Magnetization steps of spins 1 on an 11-site fragment of the face-centred cubic lattice

All 11 sites have spin s = 1. H = Σ J Sᵢ·Sⱼ over 18 bonds:
J = 1 on 1–3, 1–5, 1–7, 2–4, 2–6, 2–8, 3–5, 3–7, 4–6, 4–8, 5–7, 5–9, 5–11, 6–8, 6–10, 6–11, 9–11, 10–11
Bound the lowest energy E(S) of each total spin. With M the total Sᶻ, which M are provably the ground state's in H − hM?

Bounds on E(S) are rounded outwards (lower ones down, upper ones up), and the largest ε is rounded up. Gaps, steps and percentages come from the printed numbers.

The polarized state has E(11) = 18×1 = 18. A magnon Σ uᵢS⁻ᵢ lowers this by ε if εuᵢ = Σⱼ J sⱼ(uᵢ − uⱼ). Here Σⱼ J sⱼ is 3 on {1,2,3,4,7,8}, 5 on {5,6}, 2 on {9,10} and 4 on {11}, which leads to ε(ε − 4)⁴(ε³ − 8ε² + 13ε − 3)(ε³ − 12ε² + 41ε − 33) = 0. The largest ε is the top root of ε³ − 12ε² + 41ε − 33, just under 6.3977. With each spin split into 2s spins 1/2, magnons are bosons whose hard cores and SᶻSᶻ repulsion (J > 0) only raise the energy, so E(11 − k) ≥ 18 − 6.3977k, and ε is the saturation field.

For S = 7, split H − 3M into solvable pieces, whose minima add up to a lower bound. S(A) sums the spins on the sites A, and a ⊗ b → c gives the sizes of two spins and of their sum. M′ is a piece's own M:
  (1/3) S₅·S(1,3,7,9,11) is least at 1 ⊗ 5 → 4: (1/3)×(−6) = −2; likewise S₆·S(2,4,8,10,11)
  (1/3) S₁₁·S(9,10) − M′ is least at 1 ⊗ 2 → 2: (1/3)×(−1) − 1×2 = −7/3
  (1/6) S(1,3,7)² − M′ is least at spin 2: (1/6)×6 − 1×2 = −1; likewise S(2,4,8)²
  (1/3) S(5,9,11)² − M′ is least at spin 1: (1/3)×2 − 1×1 = −1/3; likewise S(6,10,11)²
  (1/3) S(1,3,5,7)² − 2M′ is least at spin 2: (1/3)×6 − 2×2 = −2; likewise S(2,4,6,8)²
Bonds in several pieces get their full J: 2/3 + 1/3 = 1 on 1–3, 1–5, 5–9, 5–11, 9–11 (and bonds equivalent by symmetry). The pieces' fields total 2 + 1 = 3 on 1…8; 2×1 = 2 on 9, 10; 3×1 = 3 on 11. The field missing on single spins costs at most 2×1×1 = 2. Subtract the squares' s(s+1) terms, 34/3. The sum is −2×2 − 7/3 − 2×1 − 2×1/3 − 2×2 − 2 − 34/3 = −79/3, so at M = S, E(S) ≥ −79/3 + 3S.

A moment bound minimizes ⟨H⟩ requiring only ⟨O†O⟩ ≥ 0 for spin polynomials O of a given degree (at degree 3, scalars and vectors on connected sites), and that S² acts as S(S+1) in the moments used. From degree 2 it also uses two facts about a sector's lowest state: ⟨[H, Sᵢ·Sⱼ×Sₖ]⟩ = 0, and ⟨[O, [H, O]]⟩ ≥ 0 for O = Σ c Sᵢ·Sⱼ. At S = 7 the sizes are 13 (<0.1 s), 188 (0.1 s) and 585 (0.5 s) moments. Certified bounds on E(S), with the pieces retuned for each S:
S | multiplets | magnons ≥ | pieces ≥ | degree 1 ≥ | degree 2 ≥ | degree 3 ≥ | trial ≤
10 | 10 | 11.602 | 11.125 | −0.761 | 11.443 | 11.602 | 11.603
9 | 55 | 5.204 | 4.500 | −5.125 | 5.645 | 5.784 | 5.791
8 | 209 | −1.194 | −0.715 | −7.501 | 0.491 | 0.688 | 0.705
7 | 605 | −7.591 | −5.334 | −9.455 | −4.049 | −4.030 | −4.028
6 | 1397 | −13.989 | −7.750 | −11.067 | −6.343 | −6.212 | −6.042
5 | 2640 | −20.387 | −10.000 | −12.334 | −8.223 | −8.066 | −8.058
4 | 4125 | −26.784 | −12.000 | −13.250 | −9.731 | −9.491 | −9.415
3 | 5313 | −33.182 | −13.000 | −13.810 | −10.881 | −10.695 | −10.408
2 | 5500 | −39.580 | −14.000 | −14.001 | −11.673 | −11.459 | −11.398
1 | 4213 | −45.977 | −14.000 | −14.001 | −12.089 | −11.850 | −11.763
0 | 1585 | −52.375 | −14.000 | −14.001 | −12.040 | −11.878 | −11.748

Relative to the spectrum's width, about 18 + 11.763 = 29.763, the worst gaps to the trial energies are 137% for magnons (at S = 0), 8.7% for pieces (at S = 2), 42% for degree 1 (at S = 10), 1.6% for degree 2 (at S = 3) and 0.96% for degree 3 (at S = 3).

M = S is lowest wherever its trial energy − hS is below the lower bound − hS′ of every other spin S′. That proves these steps below saturation:
  M = 1 between h = −11.763 + 11.878 = 0.115 and −11.459 + 11.763 = 0.304
  M = 2 between h = −11.398 + 11.85 = 0.452 and −10.695 + 11.398 = 0.703
  M = 4 between h = −9.415 + 10.695 = 1.28 and −8.066 + 9.415 = 1.349
  M = 5 between h = −8.058 + 9.491 = 1.433 and −6.212 + 8.058 = 1.846
  M = 7 between h = −4.028 + 6.212 = 2.184 and 0.688 + 4.028 = 4.716
  M = 8 between h = 0.705 + 4.03 = 4.735 and 5.784 − 0.705 = 5.079
  M = 9 between h = 5.791 − 0.688 = 5.103 and 11.602 − 5.791 = 5.811
  M = 10 between h = 11.603 − 5.784 = 5.819 and 18 − 11.603 = 6.397
The widest of these, at 7/11 of the full M, spans 40% of the saturation field. The table leaves M = 0, 3 and 6 undecided.